Freezing one spin at a time: a lower bound for a C₁₂H₁₂ dication with one hexagon in the Hubbard model

The neutral parent is C₁₂H₁₂, with the SMILES C=CC(=C)C=C1C=CC(=C)C=C1. Its 12 carbons, numbered in that order, have one π orbital each, and the 12 bonds are 1–2–3–4, 5–6–7–8–9–10, 11–12, 3–5, 6–12 and 9–11. The Hamiltonian is H = −t Σ hᵢⱼ + U Σ nᵢ↑nᵢ↓, where hᵢⱼ = Σσ (c†ᵢσ cⱼσ + h.c.) hops along a bond. Here t = 1 and U = 4, so energies are in units of t.

We bound E₀, the lowest energy of this finite lattice model with 10 π electrons, from below using only 12×12 matrices.

Bounds are rounded outwards (lower ones down, upper ones up), unless marked “about”. Gaps and percentages come from the printed numbers.

The Hückel levels are ±2.227, ±1.877, ±1.386, ±1, ±0.735 and ±0.235, so 10 free electrons close a shell below a gap of 0.500. Minimizing the one-body part and the interaction separately gives about −14.45. From above, the best determinant found, which breaks spin symmetry with |n↑ − n↓| up to 0.83, gives −7.144 and a Lanczos vector of spin 0 over 627,264 determinants gives E₀ ≤ −8.833, a correlation energy of 1.689.

Every multiplet has a state with five electrons of each spin. Write H = H↑ + H↓, where H↑ has the up spins' one-body terms and half of the interaction. The down electrons don't move in H↑ (a Falicov–Kimball model), so its minimum is found by freezing them on five atoms, raising those by 2, and filling the lowest five levels. H↓ has the same minimum. There are 792 patterns, in 484 symmetry classes, and all were bounded in interval arithmetic in 0.04 s. These are the lowest eight and the highest two. A bond is cut if just one of its ends holds a frozen electron.

frozen on | equivalent patterns | bonds cut | moving electrons there | energy ≥
{4, 5, 8, 10, 11} | 1 | 8 | 0.63 | −5.0898
{1, 4, 8, 10, 11} | 1 | 7 | 0.57 | −5.0767
{2, 4, 5, 8, 10} | 2 | 8 | 0.64 | −5.0637
{4, 5, 7, 10, 12} | 1 | 8 | 0.62 | −5.0594
{2, 4, 5, 7, 10} | 2 | 8 | 0.63 | −5.0473
{1, 3, 4, 8, 10} | 2 | 6 | 0.59 | −5.0036
{4, 5, 6, 8, 10} | 2 | 7 | 0.66 | −5.0014
{1, 4, 6, 8, 10} | 2 | 8 | 0.62 | −4.9996
{2, 3, 6, 8, 9} | 2 | 9 | 0.95 | −4.0161
{2, 3, 6, 7, 9} | 2 | 9 | 0.95 | −3.9689

With {4, 5, 8, 10, 11} frozen, the filled levels are −1.813, −1.549, −0.939, −0.414 and −0.375, and the next is 0.843. Before rounding, the filled levels add up to the table's first energy, so E₀ ≥ 2×(−5.0898) = −10.1796. That closes 76% of the distance from −14.45 to the upper bound and leaves 80% of the correlation energy.

Nothing yet makes the frozen and the moving electrons share one density, as the two spins do at Sᶻ = 0 in any multiplet. Adding Σ wᵢ(nᵢ↑ − nᵢ↓) to H↑ and subtracting it from H↓ leaves H unchanged, and keeps the halves mirror images. A moving electron now pays wᵢ and a frozen one −wᵢ. The table gives mean densities per spin and atom for the pattern above, each rounded on its own, and tuned values of w, with w₁ = 0.

equivalent atoms | frozen | moving | trial state | w
1 | 0 | 0.62 | 0.46 | 0
2 | 0 | 0.48 | 0.47 | 0.1
3 | 0 | 0.71 | 0.39 | 0.15
4 | 1 | 0.09 | 0.39 | −0.07
5 | 1 | 0.13 | 0.36 | 0
6 | 0 | 0.50 | 0.41 | 0.15
7, 12 | 0 | 0.67 | 0.44 | 0.09
8, 11 | 1 | 0.17 | 0.42 | 0.08
9 | 0 | 0.73 | 0.41 | 0.16
10 | 1 | 0.08 | 0.38 | −0.07

lowest patterns now | bonds cut | filled levels' sum ≥ | Σw over the pattern | energy ≥
{3, 5, 7, 10, 12} | 8 | −4.4321 | 0.26 | −4.6921
{1, 2, 4, 5, 9} | 7 | −4.5019 | 0.19 | −4.6919
{3, 7, 9, 10, 12} | 9 | −4.2710 | 0.42 | −4.6910
{1, 2, 4, 7, 9} | 7 | −4.4105 | 0.28 | −4.6905
{3, 4, 6, 8, 9} | 8 | −4.2197 | 0.47 | −4.6897
{3, 6, 7, 8, 11} | 8 | −4.1390 | 0.55 | −4.6890

So E₀ ≥ 2×(−4.6921) = −9.3842, and the gap shrinks by 59%, to 33% of the correlation energy. For other U and electron numbers N the same steps give:

U | N | a lowest pattern at w = 0 | bonds cut | E₀ ≥ | with tuned w | E₀ ≤ (determinant)
−4 | 10 | {1, 3, 7, 9, 12} | 11 | −27.578 | −27.335 | −25.228
0.5 | 10 | {4, 5, 8, 10, 11} | 8 | −13.667 | −13.446 | −13.362
2 | 10 | {4, 5, 8, 10, 11} | 8 | −11.806 | −11.159 | −10.165
8 | 10 | {1, 4, 8, 10, 11} | 7 | −8.648 | −7.857 | −5.009
16 | 10 | {1, 4, 8, 10, 11} | 7 | −7.530 | −7.128 | −4.160
4 | 8 | {1, 4, 5, 10} | 5 | −11.502 | −10.359 | −8.169
4 | 12 | {1, 3, 6, 8, 10, 11} | 12 | −7.920 | −7.920 | −5.560